Where the heavier nuclei go in LiH₄⁶⁺ as a piece of the square lattice

Sites 1–5 are fixed in the xy plane at (0,0), (0,1), (1,0), (1,1) and (2,1), in units of 0.7. Arrangement I has Li on 1; II has Li on 2; III has Li on 3; IV has Li on 4; V has Li on 5. The other sites hold protons. An electron in ℝ³ has H = −½Δ − Σ Zᵢ/rᵢ in atomic units, Zᵢ being the 5 charges and rᵢ its distances to them. How do I, II, III, IV and V rank by the ground energy E, and by E + U with the nuclear repulsion U?

Bounds are rounded outwards (lower ones down, upper ones up). Differences and the percentage come from the printed bounds.

First, each one's point group, its repulsion, and the upper bound from an atomic orbital exp(−Zᵢrᵢ) on the best site:
I (Cs): U = 9/0.7 + 5/√0.98 + 1/1.4 + 3/√2.45 is in [20.5388, 20.5389]. Site 1 feels the potential 2/0.7 + 1/0.990 + 1/1.57 ≈ 4.50, and gives E ≤ −8.86.
II (Cs): U = 9/0.7 + 5/√0.98 + 3/1.4 + 1/√2.45 is in [20.6896, 20.6897]. Site 2 feels the potential 2/0.7 + 1/0.990 + 1/1.4 ≈ 4.58, and gives E ≤ −8.93.
III (Cs): U = 9/0.7 + 7/√0.98 + 1/1.4 + 1/√2.45 is in [21.2813, 21.2814]. Site 3 feels the potential 2/0.7 + 2/0.990 ≈ 4.88, and gives E ≤ −9.22.
IV (Cs): U = 11/0.7 + 5/√0.98 + 1/1.4 + 1/√2.45 is in [22.1182, 22.1183]. Site 4 feels the potential 3/0.7 + 1/0.990 ≈ 5.30, and gives E ≤ −9.58.
V (Cs): U = 7/0.7 + 5/√0.98 + 3/1.4 + 3/√2.45 is in [19.1102, 19.1103]. Site 5 feels the potential 1/0.7 + 1/0.990 + 1/1.4 + 1/1.57 ≈ 3.79, and gives E ≤ −8.21.

By Lieb's monotonicity theorem, E can't fall if none of the 10 distances shrinks. No matching of equal nuclei does that for any two of I, II, III, IV and V.

Write E = −k²/2. Relative to −½Δ + k²/2, each k/rᵢ has the eigenvalue 1/n on the nth shell of Sturmians (hydrogen orbitals with exponent k) about its site. Raising these to 1/(N+1) past shell N can only strengthen the attraction, and dropping them only weaken it, so finite matrices enclose E (Birman–Schwinger). The table has these enclosures, and how many of the 10 pairs they order.
N | I | II | III | IV | V | by E | by E+U | time
2 | [−10.2, −7.5] | [−10.3, −7.5] | [−10.3, −7.7] | [−10.5, −8.0] | [−9.87, −6.79] | 0 | 0 | 50 ms
4 | [−9.39, −8.84] | [−9.44, −8.95] | [−9.65, −9.27] | [−9.90, −9.56] | [−8.81, −8.20] | 6 | 7 | 70 ms
6 | [−9.27, −9.08] | [−9.34, −9.17] | [−9.56, −9.43] | [−9.83, −9.71] | [−8.66, −8.44] | 9 | 9 | 0.2 s
8 | [−9.237, −9.150] | [−9.303, −9.224] | [−9.534, −9.470] | [−9.804, −9.747] | [−8.62, −8.51] | 9 | 9 | 0.9 s
11 | [−9.219, −9.180] | [−9.287, −9.251] | [−9.521, −9.491] | [−9.793, −9.766] | [−8.595, −8.547] | 10 | 10 | 5.9 s

With the best bounds above, the differences in E are III − IV in [0.245, 0.302], II − III in [0.204, 0.270], I − II in [0.032, 0.107] and V − I in [0.585, 0.672]. So IV < III < II < I < V. The widest enclosure is 4.1% of the least difference between IV and V, 1.171. The differences in E + U are I − V in [0.756, 0.844], II − I in [0.043, 0.119], III − II in [0.321, 0.388] and IV − III in [0.534, 0.592]. So V < I < II < III < IV.